Delsarte–Yudin bounds for 64 pure states on ℂP⁵ with the frame potential (1 − r²)⁵

N = 64 pure states of a system with 6 levels act as classical particles. Unit vectors x and y have the distance r = √(1 − |⟨x,y⟩|²). The energy E sums (1 − r²)⁵ over all 2016 pairs, and E₀ is its minimum.

Bounds are rounded outwards (lower ones down, upper ones up). Gaps come from the printed bounds.

With t = |⟨x,y⟩|², a pair has f(t) = t⁵. The zonal polynomials of ℂP⁵ are P₁ = (6t − 1)/5, P₂ = (28t² − 14t + 1)/15, P₃ = (120t³ − 108t² + 24t − 1)/35, P₄ = (495t⁴ − 660t³ + 270t² − 36t + 1)/70, … By the addition theorem, each structure factor S_k = 1 + (1/32) Σ_pairs P_k(t) is a sum of squares. For h = Σ c_k P_k,
E = 2048 c₀ − 32 h(1) + Σ_pairs (f − h) + 32 Σ_(k≥1) c_k S_k,
so E₀ ≥ 2048 c₀ − 32 h(1) if h ≤ f and c₁, c₂, … ≥ 0.

Where should h touch f? The uniform moments are ⟨t^j⟩ = 1/6, 1/21, 1/56, … If S₁ to S_m vanished, a particle's 63 partners would have Σ t^j = 64⟨t^j⟩ − 1 = 29/3, 43/21, 1/7, … up to j = m. Rule m, the Gauss or Radau quadrature for these sums, puts w partners at each root t of a polynomial. As f's derivatives are nonnegative, its Hermite interpolant there is an h ≤ f. Each has c_k ≥ 0, and proves E₀ ≥ 32 Σ w f. The last column is the rule's own 1 + Σ w P_(m+1)(t), which no real configuration can make negative. All entries are calculated from the unrounded t and w.
m | polynomial | t (w) | f(t) | lower bound | S_(m+1)
1 | 189t − 29 | 0.153 (63) | 8.505×10⁻⁵ | 0.171 | −1.1
2 | t(203t − 43) | 0 (17.36), 0.212 (45.64) | 0, 0.0004264 | 0.622 | 1.0
At m = 3, 392t² + 119t − 31 has a root outside (0, 1). Rule 2 has S₄ = 1.4, S₅ = 0.67, S₆ = 1.2, S₇ = 0.96, S₈ = 1.0, and nothing negative up to k = 14, so by duality those degrees add nothing.

For an explicit h of degree 2, round the nodes to 0, 0.2, 0.2 (doubled where h is tangent). Calculated unrounded and shown to 6 decimals, f's divided differences are
order 0: 0, 0.00032, 0.00032
order 1: 0.0016, 0.008
order 2: 0.032
h = 0.0016t + 0.032t(t − 0.2)
= −0.0048t + 0.032t²
= 0.000724 + 0.009333 P₁ + 0.017143 P₂.
Here f − h = t(t − 0.2)² f⁽³⁾(ξ)/6 ≥ 0, h(1) = 0.0272 and E₀ ≥ 0.61.

The best of 1000 numerical descents has, numerically, 11 kinds of site, with t from 0 to 0.299. Its verified energy gives 0.622 ≤ E₀ ≤ 0.792. Relative to the upper bound, the gap is 78% at degree 1 and 21% at 2.

Of the remaining gap of 0.170, Σ (f − h) supplies 86.1% (all shares are uncertified, and from unrounded values). Here the trial's pairs are assigned to the relaxed optimum's nearest shell in t:
r | partners, relaxed | partners, trial | share of gap
0.888 | 45.6 | 42.19 | 48.9%
1.000 | 17.4 | 20.81 | 37.2%
The S_k supply 13.9%. Forbidding P_k at degree 2 adds the last column to the relative gap. A 0 means zero within the solvers' tolerance.
k | c_k | relaxed S_k | trial S_k | share of gap | loss
1 | 0.0108 | 0 | 0.028 | 5.7% | 79%
2 | 0.0204 | 0 | 0.021 | 8.2% | 57%

No slack term can exceed the gap, so a ground state has every r ≥ 0.53 (by interval bounds on the last f − h; the trial's least is 0.837) and S₁ ≤ 0.170/(32c₁) ≤ 0.50.